Glauber dynamics of the Ising ferromagnet in a field on the square lattice

Every site of the square lattice (each site has 4 neighbours) has a spin + or −. A configuration's weight has a factor 3/2 per bond with equal spins and 3 per +. At rate 1 each site is redrawn given the rest. Bound the generator's least nonzero decay rate Δ, for all large periodic systems whose sides are multiples of 6 cells.

All bounds and ranges are rounded outwards (lower limits down, upper ones up). The percentage width comes from the printed bounds.

Dobrushin's bound. A one-site difference between two coupled copies heals at rate 1. It spreads to a neighbour no faster than its influence, the total variation by which it changes that neighbour's law. So Δ ≥ 1 − Σ influence. Throughout, outside neighbours are treated as independent, even if shared or adjacent, which only adds cases. A site's law, as one neighbour (the partner) changes, with one row for each value of its odds:
other neighbours | odds +:− without the partner | P(+) if the partner is +, − | influence
+++ | 81:8 | 243/259, 27/31 | 540/8029
++− | 9:2 | 27/31, 3/4 | 15/124
+−− | 2:1 | 3/4, 4/7 | 5/28
−−− | 8:9 | 4/7, 16/43 | 60/301
Here 1 − (4·60/301) gives Δ ≥ 61/301.

Pairs. Minus the generator is a sum H of projectors hₓ = 1 − (conditional average over site x), which commute unless adjacent, so H² ≥ H + Σ{h,h′} over bonds. Also {h,h′} ≥ −c(h + h′), with c the two sites' maximal correlation given the rest. The largest distinct values:
their odds without each other | joint weights | c²
8:9, 8:9 | [[64,48], [48,81]] | 2880²/(112·129·112·129) = 3600/90601
So the largest c equals the largest influence, and this gains nothing on Dobrushin.

The coefficient of h may depend on the other sites, which h leaves alone. An exact check shows {h,h′} + ah + a′h′ ≥ 0 with these a, listed by the site's odds without its partner, for partner +, −:
81:8 → 0.14, −0.01; 9:2 → 0.19, 0.01; 2:1 → 0.27, 0.06; 8:9 → 0.39, 0.14
Over its bonds, a site's a add up to 4·0.14 = 0.56 amid ++++; −0.01 + 3·0.19 = 0.56 amid +++−; 2·0.01 + 2·0.27 = 0.56 amid ++−−; 3·0.06 + 0.39 = 0.57 amid +−−−; 4·0.14 = 0.56 amid −−−−. The largest possible sum is 0.57, so Δ ≥ 0.43.

Clusters. A semidefinite program shares the products in H² among the bonds and the connected sets of k sites, so that each set's Σb{h,h′} + Σah is ≥ 0 for every boundary. Then Δ ≥ 1 − Σa, summed over the sets that contain a site.
k | shapes | boundary cases | Δ ≥ (each a constant) | Δ ≥ (each a depends on the neighbours) | unknowns in the latter | seconds
2 | 1 | 10 | 0.202 | 0.459 | 8 | 0.02
3 | 1 | 40 | 0.223 | 0.519 | 27 | 0.1
4 | 3 | 149 | 0.264 | 0.581 | 61 | 2
5 | 4 | 663 | 0.320 | 0.634 | 153 | 55
Without the positive products of non-neighbours, k = 5 gives 0.497.

Upper bound. Δ ≤ ⟨H²⟩/⟨H⟩ for any test function. Take Σεₓuₓ, with u = 1, −1 on +, − and ε of one sign. With dₓ = hₓuₓ, the ratio is 1 + 2Σ_bonds Re(ε*ε′)⟨dd′⟩/Σ_sites |ε|²⟨d²⟩. Each average lies between its extremes over all boundary conditions of a surrounding patch:
patch | ⟨d²⟩ | ⟨dd′⟩ | Δ ≤
8 sites (0.01 s) | 0.3 to 0.518 | −0.0742 to −0.0238 | 0.817
10 sites (0.02 s) | 0.304 to 0.445 | −0.0583 to −0.0243 | 0.782
14 sites (0.04 s) | 0.308 to 0.385 | −0.041 to −0.025 | 0.741
20 sites (1 s) | 0.31 to 0.339 | −0.0322 to −0.0256 | 0.698
Per cell, the last is 1 + (−4·0.0256)/(0.339). So 0.634 ≤ Δ ≤ 0.698, a width of 9.2% of the upper bound.